Classical Heisenberg spins on the pyrochlore lattice, with J₁, J₃, J₃′, J₄ and J₅

The infinite pyrochlore lattice has sites (0,0,0), (1,1,0), (1,0,1), (0,1,1), repeated with periods (2,2,0), (2,0,2) and (0,2,2), with metric R² = x² + y² + z². Each site has a classical unit vector S in three dimensions, and H = Σ J Sᵢ·Sⱼ, counting each pair once, with couplings labelled by symmetry class.

class | R² | example | pairs per site
1 | 2 | (0,0,0) to (1,1,0) | 3
3 | 8 | (0,0,0) to (−2,2,0), no site at its midpoint | 3
3′ | 8 | (0,0,0) to (2,2,0), a site at its midpoint | 3
4 | 10 | (0,0,0) to (−3,1,0) | 6
5 | 14 | (0,0,0) to (3,2,1) | 12

Bound the ground-state energy per site, E₀, for (J₁, J₃, J₃′, J₄, J₅) = (−4, −2, −1, 1, −1), (4, −1, −1, 1, 2), (10, −3, 4, 2, 3) and (6, 4, 5, −4, 6).

Decimal bounds are rounded outwards (lower ones down, upper ones up). Gaps come from the printed bounds.

The Luttinger–Tisza method relaxes |S| = 1 on every site to ⟨|S|²⟩ = 1 on average. The energy is then a quadratic form in Fourier modes, so E₀ ≥ min λ(k), where λ is the lowest eigenvalue of Λ = ½ Σ J e^(ik·r), summed over the separations r from one sublattice to another. Here k·r = ux + vy + wz, and the sublattices are those of (0,0,0), (0,1,1), (1,0,1) and (1,1,0). The nonzero upper entries are
Λ₁₁ = J₃(cos(2u−2w) + cos(2u−2v) + cos(2v−2w)) + J₃′(cos(2u+2v) + cos(2u+2w) + cos(2v+2w))
Λ₁₂ = J₁ cos(v+w) + J₄(cos(3v−w) + cos(v−3w)) + J₅(cos(2u+3v+w) + cos(2u+v+3w) + cos(2u−v−3w) + cos(2u−3v−w))
Λ₁₃ = J₁ cos(u+w) + J₄(cos(3u−w) + cos(u−3w)) + J₅(cos(3u+2v+w) + cos(3u−2v+w) + cos(u+2v+3w) + cos(u−2v+3w))
Λ₁₄ = J₁ cos(u+v) + J₄(cos(3u−v) + cos(u−3v)) + J₅(cos(3u+v+2w) + cos(3u+v−2w) + cos(u+3v+2w) + cos(u+3v−2w))
Λ₂₂ = J₃(cos(2u+2v) + cos(2u+2w) + cos(2v−2w)) + J₃′(cos(2u−2w) + cos(2u−2v) + cos(2v+2w))
Λ₂₃ = J₁ cos(u−v) + J₄(cos(3u+v) + cos(u+3v)) + J₅(cos(3u−v+2w) + cos(3u−v−2w) + cos(u−3v+2w) + cos(u−3v−2w))
Λ₂₄ = J₁ cos(u−w) + J₄(cos(3u+w) + cos(u+3w)) + J₅(cos(3u+2v−w) + cos(3u−2v−w) + cos(u+2v−3w) + cos(u−2v−3w))
Λ₃₃ = J₃(cos(2u+2v) + cos(2u−2w) + cos(2v+2w)) + J₃′(cos(2u+2w) + cos(2u−2v) + cos(2v−2w))
Λ₃₄ = J₁ cos(v−w) + J₄(cos(3v+w) + cos(v+3w)) + J₅(cos(2u+3v−w) + cos(2u+v−3w) + cos(2u−v+3w) + cos(2u−3v+w))
Λ₄₄ = J₃(cos(2u+2w) + cos(2u−2v) + cos(2v+2w)) + J₃′(cos(2u+2v) + cos(2u−2w) + cos(2v−2w))

Symmetric points of the zone, with some exact eigenvalues, are:
k₁ = (0°, 0°, 0°): 3J₃ + 3J₃′ − J₁ − 2J₄ − 4J₅ (×3), 3J₁ + 3J₃ + 3J₃′ + 6J₄ + 12J₅
k₂ = (90°, 0°, 0°): J₁ − J₃ − J₃′ + 2J₄ − 4J₅ (×2), 4J₅ − J₁ − J₃ − J₃′ − 2J₄ (×2)
k₃ = (90°, 45°, 0°): −J₁ − J₃ − J₃′ (×2), J₁ − J₃ − J₃′ (×2)
k₄ = (45°, 45°, 45°): 2J₁ − J₃ + J₃′ − 4J₄, 3J₃ − 3J₃′, J₃′ + 2J₄ − J₁ − J₃ (×2)

For (−4, −2, −1, 1, −1), in terms of each class's mean C = ⟨Sᵢ·Sⱼ⟩, the energy per site is E = −12C₁ − 6C₃ − 3C₃′ + 6C₄ − 12C₅ ≥ −39. A squared sum of the spins a, b, c, … of a cluster is never negative, and averaging it over the cluster's symmetry images constrains these means. Brackets give the classes of its pairs. Elaborate squares can do better than simple ones, but are listed only where they match the best bound from λ.
On the triangle a (0,0,0), b (−3,1,0), c (0,2,2) [ac in class 3′; ab in 4; bc in 5], ⟨|2c − a − b|²⟩ = 6 − 4C₃′ + 2C₄ − 4C₅, so L₁ = 3 − 2C₃′ + C₄ − 2C₅ ≥ 0.
On the triangle a (0,2,−2), b (0,0,0), c (−3,1,0) [ab in 3; bc in 4; ac in 5], ⟨|b + c − 2a|²⟩ = 6 − 4C₃ + 2C₄ − 4C₅, so L₂ = 3 − 2C₃ + C₄ − 2C₅ ≥ 0.
On (0,0,0), (1,1,0), (2,2,0) [ab, bc in 1; ac in 3′], ⟨|2b − a − c|²⟩ = 6 − 8C₁ + 2C₃′, so L₃ = 3 − 4C₁ + C₃′ ≥ 0. So E + 27 = 3L₁ + 3L₂ + 3L₃ ≥ 0.
In floating point, λ = −27, 1, −1, −11 at the symmetric points. The least found is −27, at k₁.
Collinear spins at azimuth k·r + φ on the site at r (one φ for each sublattice), with k = (0°, 0°, 0°), φ = (0°, 0°, 0°, 0°), all at polar angle 90° (as whenever none is given), have C = (1, 1, 1, 1, 1) and E = −27. So E₀ = −27. Relative to the size of the upper bound, the gaps were 44% (bonds) and 0 (squares).

For (4, −1, −1, 1, 2), E = 12C₁ − 3C₃ − 3C₃′ + 6C₄ + 24C₅ ≥ −48.
On the regular tetrahedron a (0,0,0), b (1,1,0), c (1,0,1), d (0,1,1) [all pairs in class 1], ⟨|a + b + c + d|²⟩ = 4 + 12C₁, so L₄ = 1 + 3C₁ ≥ 0.
On the tetrahedron a (0,0,0), b (−1,3,0), c (1,0,1), d (−2,1,3) [ac in 1; ab in 4; ad, bc, bd, cd in 5], ⟨|a + b + c + d|²⟩ = 4 + 2C₁ + 2C₄ + 8C₅, so L₅ = 2 + C₁ + C₄ + 4C₅ ≥ 0. So E + 20 = 2L₄ + 6L₅ + 3(1 − C₃) + 3(1 − C₃′) ≥ 0.
Here λ = −20, 0, −2, −2 at the symmetric points. The least found is −20, at k₁.
Collinear spins with k = (0°, 0°, 0°), φ = (0°, 180°, 180°, 0°) have C = (−1/3, 1, 1, −1/3, −1/3) and E = −20. So E₀ = −20. The gaps were 140% (bonds) and 0 (squares). The lower bound used only ⟨|S|²⟩ = 1, so it holds for every mode. The uniform mode has eigenvalue 36, so at magnetization M, E ≥ −20 + 56M², and a field h ≥ 112, which adds −hM, saturates the spins.

For (10, −3, 4, 2, 3), E = 30C₁ − 9C₃ + 12C₃′ + 12C₄ + 36C₅ ≥ −99.
On a (0,0,0), b (1,1,0), c (2,2,0), d (1,−1,2), e (2,0,2) [ab, bc, de in 1; ad, be in a further class 2, with R² = 6; ce in 3; ac, ae, bd in 3′; cd in 5], ⟨|a + b + 2c + d − e|²⟩ = 8 + 4C₁ − 4C₃ + 4C₃′ + 4C₅, so L₆ = 2 + C₁ − C₃ + C₃′ + C₅ ≥ 0.
On the tetrahedron a (3,0,−1), b (1,−3,0), c (0,0,0), d (2,0,2) [cd in 3′; ac, ad, bc in 4; ab, bd in 5], ⟨|a + b + c + d|²⟩ = 4 + 2C₃′ + 6C₄ + 4C₅, so L₇ = 2 + C₃′ + 3C₄ + 2C₅ ≥ 0.
On the tetrahedron a (−2,−2,0), b (0,0,0), c (1,0,1), d (0,1,1) [bc, bd, cd in 1; ab in 3′; ac, ad in 5], ⟨|a + b + c + d|²⟩ = 4 + 6C₁ + 2C₃′ + 4C₅, so L₈ = 2 + 3C₁ + C₃′ + 2C₅ ≥ 0. So E + 39 = (9/2)L₄ + (21/4)L₅ + 9L₆ + (9/4)L₇ + (3/4)L₈ ≥ 0.
Here λ = −23, −3, −11, −21 at the symmetric points. The least found is −25.1517, at k = (50.9°, 50.9°, 0°). A grid of N steps along each reciprocal period misses at most B(2π/N)²/8, where B sums bounds on Λ's second derivatives in those phases. With B = 405/2, the grids N = 8, 64, 8192 (refined only where needed, in interval arithmetic) have the least λ = −24.4591, −25.1501, −25.1517, and so prove E₀ ≥ −40.1, −25.40, −25.1518, in 8 s. The eigenvector there would need |S|² = (1.79, 0.21, 0.21, 1.79) on the sublattices.
Collinear spins with k = (0°, 0°, 0°), φ = (0°, 180°, 180°, 0°) have C = (−1/3, 1, 1, −1/3, −1/3) and E = −23. Noncoplanar spins with k = (50.8°, 50.8°, 0°), φ = (0°, 180°, 180°, 0°) and polar angles (90°, 158.4°, 21.6°, 90°) have C = (−0.31011809, 0.50204024, 0.22552984, −0.16716398, −0.30808295) and E ≤ −24.2125. So −25.1518 ≤ E₀ ≤ −24.2125. The gaps were 309% (bonds), 61% (squares) and 3.9% (Luttinger–Tisza).

For (6, 4, 5, −4, 6), E = 18C₁ + 12C₃ + 15C₃′ − 24C₄ + 72C₅ ≥ −141.
On the tetrahedron a (0,−1,−1), b (0,0,0), c (2,2,0), d (2,0,2) [ab in 1; cd in 3; bc, bd in 3′; ac, ad in 5], ⟨|a + b + c + d|²⟩ = 4 + 2C₁ + 2C₃ + 4C₃′ + 4C₅, so L₉ = 2 + C₁ + C₃ + 2C₃′ + 2C₅ ≥ 0.
On a (3,0,−1), b (3,−1,0), c (0,0,0), d (0,1,1), e (3,2,1), f (3,1,2) [ab, cd, ef in 1; ae, bf in 3; ac, af, bc, be, de, df in 4; ad, bd, ce, cf in 5], ⟨|a + b − c + d − e − f|²⟩ = 6 + 2C₁ − 4C₃ − 12C₄ + 8C₅, so L₁₀ = 3 + C₁ − 2C₃ − 6C₄ + 4C₅ ≥ 0.
On the tetrahedron a (2,0,−2), b (2,−2,0), c (0,0,0), d (0,1,1) [cd in 1; ab, ac, bc in 3; ad, bd in 5], ⟨|a + b + c + d|²⟩ = 4 + 2C₁ + 6C₃ + 4C₅, so L₁₁ = 2 + C₁ + 3C₃ + 2C₅ ≥ 0.
On the tetrahedron a (0,2,−2), b (3,0,−1), c (0,0,0), d (2,3,1) [ac in 3; bc in 4; ab, ad, bd, cd in 5], ⟨|a + b + c + d|²⟩ = 4 + 2C₃ + 2C₄ + 8C₅, so L₁₂ = 2 + C₃ + C₄ + 4C₅ ≥ 0. So E + 883/17 = (35/17)L₅ + (15/2)L₉ + (89/17)L₁₀ + (109/34)L₁₁ + (91/17)L₁₂ ≥ 0.
Here λ = 5, −35, −15, −13 at the symmetric points. The least found is −36.1000, at k = (83.9°, 0°, 0°). With B = 693/2, the grids N = 8, 64, 8192 have the least λ = −35, −36.0931, −36.09995, and so prove E₀ ≥ −61.8, −36.52, −36.1000, in 2 s.
Coplanar spins with k = (0°, 0°, 83.9°), φ = (0°, 0°, 0°, 0°) have C = (0.404176, −0.318277, −0.318277, 0.264091, −0.395048) and E ≤ −36.0999. So −36.1000 ≤ E₀ ≤ −36.0999. The gaps were 291% (bonds), 44% (squares) and 0.00028% (Luttinger–Tisza, all from the grid and rounding).